Casimir bounds for spins 5/2 on a 13-site fragment of the square lattice

All 13 sites have spin s = 5/2. H = Σ J Sᵢ·Sⱼ over 16 bonds:
J = 4 on 1–2, 2–3, 3–8, 6–7, 8–13, 11–12, 12–13
J = 2 on 1–6, 2–7, 4–5, 6–11, 7–8, 7–12, 8–9
J = 1 on 5–6, 9–10
Bound E₀, the lowest of its 1.3×10¹⁰ energies, by splitting H into solvable pieces.

Bounds are rounded outwards (lower ones down, upper ones up). Gaps, the slack and its shares come from the printed numbers.

If H is a sum of pieces, E₀ is at least the sum of their lowest eigenvalues. S(A) sums the spins on the sites A, so S(A)² = Σ s(s+1) + 2Σ Sᵢ·Sⱼ. Two such spins of sizes a and b, coupled to c (written a ⊗ b → c), have S(A)·S(B) = [c(c+1) − a(a+1) − b(b+1)]/2. Images are under (1 11)(2 12)(3 13).

Minimizing each bond, E₀ ≥ −7×4×(5/2)×(5/2 + 1) − 7×2×(5/2)×(5/2 + 1) − 2×(5/2)×(5/2 + 1) = −385. That would need S₆·S(1,5,7,11) = −4×8.75 = −35, below its minimum −27.5.

A star is a site with some of its neighbours. A linear program shares the couplings among stars:
  S₆·S(1,5,7,11) ≥ −(5/2)×(10 + 1) = −27.5
  2 S₇·S(2,6,8,12) ≥ −2×(5/2)×(10 + 1) = −55
  S₆·S(1,7,11) ≥ −(5/2)×(15/2 + 1) = −21.25
  2 S₈·S(3,9,13) ≥ −2×(5/2)×(15/2 + 1) = −42.5
  4 S₂·S(1,3) ≥ −4×(5/2)×(5 + 1) = −60; likewise S₁₂·S(11,13)
  2 S₈·S(3,13) ≥ −2×(5/2)×(5 + 1) = −30
  2 S₄·S₅ ≥ −2×(5/2)×(5/2 + 1) = −17.5
  S₉·S₁₀ ≥ −(5/2)×(5/2 + 1) = −8.75
Pairs in several pieces get their full J: 2×1 = 2 on 1–6; 2×2 = 4 on 3–8; 2 + 2×1 = 4 on 6–7 (and pairs equivalent by symmetry). So E₀ ≥ −27.5 − 55 − 21.25 − 42.5 − 2×60 − 30 − 17.5 − 8.75 = −322.5. Bicliques such as S(1,7)·S(2,6) gain nothing.

Any state's mean energy bounds E₀ from above. A collinear state with 2, 4, 6, 8, 10, 12 down satisfies every bond and gives −7×25 − 7×12.5 − 2×6.25 = −275. In a coupled state Sᵢ acts as gᵢS(A) (projection theorem), with g = 1 at first. Joining A to B adds the energy K times the product S(A)·S(B), where K = Σ J gᵢgⱼ over the bonds between them:
  Align S(1,3,7) to 15/2: g = 1/3.
  Align S(4,10) to 5: g = 1/2.
  Align S(6,12) to 5: g = 1/2.
  Align S(9,13) to 5: g = 1/2.
  S(1,3,7) with S₂, 15/2 ⊗ 5/2 → 5: product (30 − 63.75 − 8.75)/2 = −21.25, K = 2×4×(1/3) + 2×(1/3) = 10/3, energy −425/6; g scales by (63.75 − 21.25)/30 = 17/12 and −5/12.
  S(1,2,3,7) with S(9,13), 5 ⊗ 5 → 10: product (110 − 30 − 30)/2 = 25, K = 0, energy 0; g scales by 1/2 and 1/2.
  S(1,2,3,7,9,13) with S₈, 10 ⊗ 5/2 → 15/2: product (63.75 − 110 − 8.75)/2 = −27.5, K = 4×(17/72) + 2×(17/72) + 2×(1/4) + 4×(1/4) = 35/12, energy −1925/24; g scales by (110 − 27.5)/63.75 = 22/17 and −5/17.
  S(1,2,3,7,8,9,13) with S₁₁, 15/2 ⊗ 5/2 → 10: product (110 − 63.75 − 8.75)/2 = 18.75, K = 0, energy 0; g scales by (63.75 + 18.75)/110 = 3/4 and 1/4.
  S(4,10) with S₅, 5 ⊗ 5/2 → 5/2: product (8.75 − 30 − 8.75)/2 = −15, K = 2×(1/2) = 1, energy −15; g scales by (30 − 15)/8.75 = 12/7 and −5/7.
  S(4,5,10) with S(6,12), 5/2 ⊗ 5 → 15/2: product (63.75 − 8.75 − 30)/2 = 12.5, K = 1×(−5/7)×(1/2) = −5/14, energy −125/28; g scales by (8.75 + 12.5)/63.75 = 1/3 and 2/3.
  S(1,2,3,7,8,9,11,13) with S(4,5,6,10,12), 10 ⊗ 15/2 → 5/2: product (8.75 − 110 − 63.75)/2 = −82.5, K = 2×2×(11/48)×(1/3) + 4×(11/48)×(1/3) + 1×(33/136)×(2/7) + 2×(1/4)×(1/3) + 4×(1/4)×(1/3) + 4×(33/136)×(1/3) = 379/252, energy −20845/168.
So E₀ ≤ −425/6 − 1925/24 − 15 − 125/28 − 20845/168 = −3535/12, with S = 5/2.

method | certified E₀ | relative gap to −306.85
16 bonds | ≥ −385.00 | 25%
+ 47 stars | ≥ −322.50 | 5.1%
+ 4 bicliques | ≥ −322.50 | 5.1%
+ mixtures of S(A)², S(B)², S(A)·S(B) on pairs, ≤ 6 connected sites, stars or bicliques (0.5 s) | ≥ −322.50 | 5.1%
SDP, ⟨O†O⟩ ≥ 0 for O linear in the spins (51 moments, <0.1 s) | ≥ −385.01 | 25%
SDP, O quadratic (1755 moments, 3 s) | ≥ −307.38 | 0.17%
collinear | ≤ −275.00 | 10%
coupled | ≤ −294.58 | 4.0%
matrix-product state (80 multiplets kept, S = 5/2, 6 s) | ≤ −306.85 | 0

Uncertified ⟨Sᵢ·Sⱼ⟩, averaged over images, in the matrix-product state (coupled state in brackets): −7.32 (−6.98) on 1–2, −6.67 (−6.59) on 1–6, −7.10 (−6.88) on 2–3, −6.34 (−6.69) on 2–7, −6.99 (−6.68) on 3–8, −8.21 (−7.50) on 4–5, −5.40 (−4.46) on 5–6, −7.20 (−6.30) on 6–7, −6.31 (−6.49) on 7–8, −6.32 (−6.88) on 8–9, −7.72 (−5.72) on 9–10. The last split's slack, −306.85 + 322.5 = 15.65, divides among its pieces by how far their means in that state (from unrounded correlations) exceed their minima:
piece | mean | minimum | share with images
4 S₂·S(1,3) | −57.68 | −60 | 30%
2 S₇·S(2,6,8,12) | −52.36 | −55 | 17%
2 S₈·S(3,13) | −27.95 | −30 | 13%
2 S₈·S(3,9,13) | −40.6 | −42.5 | 12%
S₆·S(1,5,7,11) | −25.93 | −27.5 | 10%
2 S₄·S₅ | −16.4 | −17.5 | 7%
S₉·S₁₀ | −7.7 | −8.75 | 7%
S₆·S(1,7,11) | −20.53 | −21.25 | 5%
Rounding makes the shares total 101%.